Free energy of a spin-1 Heisenberg cluster of six sites

Quantum spins a, b, c, d, e, f of size 1 have H = ΣJ S·S′ = 2 (a·e + a·f) + b·d + c·d + d·e. With ħ and Boltzmann's constant 1, bound F = −T ln Z at T = 3.

Bounds are rounded outwards (lower ones down, upper ones up), and the gaps between them come from the printed numbers.

There are 3⁶ = 729 states. With X = S(S + 1) = 2, the means mₙ of Hⁿ over them are m₁ = 0, m₂ = ΣJ²XX′/3 = (2×4×2² + 3×2²)/3 = 44/3 and, with no triangles, m₃ = −ΣJ³XX′/6 = −(2×8×2² + 3×2²)/6 = −38/3. Exact integer traces give the next ones as 4600/9, −3910/3, 76400/3, −347102/3.

Adding angular momenta, 2 a·(e + f) ≥ −6 and d·(b + c + e) ≥ −4, so H ≥ −10. Parallel spins give the ceiling 7.

Z/729 is the mean over the spectrum of φ(x) = exp(−(1/3)x), whose derivatives alternate in sign. A Gauss, Radau or Lobatto rule replaces the spectrum by a few weighted nodes with the same first K moments. It fixes none, one or both of those two ends as nodes, and the others are the roots of an orthogonal polynomial. By Hermite's remainder it overestimates Z if it has a node at −10, and otherwise underestimates it.
K = 2: Radau gives (11/86) φ(−10) + (75/86) φ(22/15) ≈ 3.585 + 0.535, so F ≥ −24.023.
   Radau gives (147/191) φ(−44/21) + (44/191) φ(7) ≈ 1.5474 + 0.0223, so F ≤ −21.127.
K = 3: Lobatto gives 0.066737 φ(−10) + 0.77521 φ(−47/83) + 0.15805 φ(7) ≈ 1.871 + 0.936 + 0.015, so F ≥ −22.888.
   Gauss, from the roots of 66x² + 57x − 968, gives 0.443978 φ(−4.28579) + 0.5560 φ(3.422) ≈ 1.8526 + 0.1777, so F ≤ −21.899.
K = 4: Radau, from the roots of 7593x² − 12684x − 83143, gives 0.035145 φ(−10) + 0.54901 φ(−2.5776) + 0.4158 φ(4.248) ≈ 0.9852 + 1.2964 + 0.1009, so F ≥ −22.380.
   Radau, from the roots of 7995x² + 33843x − 60818, gives 0.27623 φ(−5.5931) + 0.6244 φ(1.360) + 0.09940 φ(7) ≈ 1.7822 + 0.3968 + 0.0096, so F ≤ −22.124.
K = 5: Lobatto, from the roots of 300189x² + 449997x − 2748278, gives 0.022691 φ(−10) + 0.39071 φ(−3.8667) + 0.5113 φ(2.368) + 0.07530 φ(7) ≈ 0.6361 + 1.4178 + 0.2322 + 0.0073, so F ≥ −22.266.
   Gauss, from the roots of x³ + 2.37192x² − 32.8000x − 22.1215, gives 0.15868 φ(−6.7472) + 0.55621 φ(−0.65214) + 0.2851 φ(5.027) ≈ 1.5041 + 0.6913 + 0.0534, so F ≤ −22.206.
K = 6: Radau, from the roots of x³ − 1.0969x² − 27.005x + 15.862, gives 0.01565 φ(−10) + 0.26308 φ(−4.9738) + 0.5082 φ(0.5809) + 0.2131 φ(5.490) ≈ 0.4387 + 1.3808 + 0.4187 + 0.0342, so F ≥ −22.238.
   Radau, from the roots of x³ + 6.393x² − 15.78x − 52.71, gives 0.097403 φ(−7.5581) + 0.4519 φ(−2.122) + 0.3931 φ(3.287) + 0.05757 φ(7) ≈ 1.2098 + 0.9167 + 0.1314 + 0.0056, so F ≤ −22.225.

Twenty traces took 0.3 s. Gaps are relative to −T ln 729 − F, which is 2.46 at the last row's midpoint.
K | F ≥ | F ≤ | gap
6 | −22.238 | −22.225 | 0.53%
7 | −22.2325 | −22.2303 | 0.089%
8 | −22.23155 | −22.23121 | 0.014%
9 | −22.231401 | −22.231354 | 0.0019%
10 | −22.2313811 | −22.2313752 | 0.00024%
11 | −22.23137846 | −22.23137776 | 2.8×10⁻⁵%
For the lower bound at K = 6, the bond-by-bond floor −14 gives −22.252, and the floor −9.80 from a certified diagonalization gives −22.237.

Lieb's coherent-state bounds put Z/729 between those of classical spins of lengths S and S + 1. On this tree they are products of sinh(u)/u over bonds, where u is |J|/T times the two lengths. The shorter spins have u = 2/3 (×2), 1/3 (×3) and the longer ones 8/3 (×2), 4/3 (×3), so −28.23 ≤ F ≤ −20.37.

The susceptibility has χT = tr M²e^(−H/T)/Z, with M = ΣSᶻ. The same rules bound that trace, on the spectrum weighted by M², and it is divided by the opposite bound on Z. The mean of M² over all states is ΣX/3 = 4, that of M²H is (2/9)ΣJXX′ = 56/9, and higher powers of H give 580/9, 4952/27, 174964/81, 1452952/243. With K = 12:
T | F ≥ | F ≤ | χT ≥ | χT ≤
12 | −79.723 | −79.722 | 3.505 | 3.506
6 | −40.803 | −40.802 | 3.069 | 3.070
3 | −22.232 | −22.231 | 2.408 | 2.409
3/2 | −14.248 | −14.247 | 1.766 | 1.767
3/4 | −11.40 | −11.38 | 1.57 | 1.64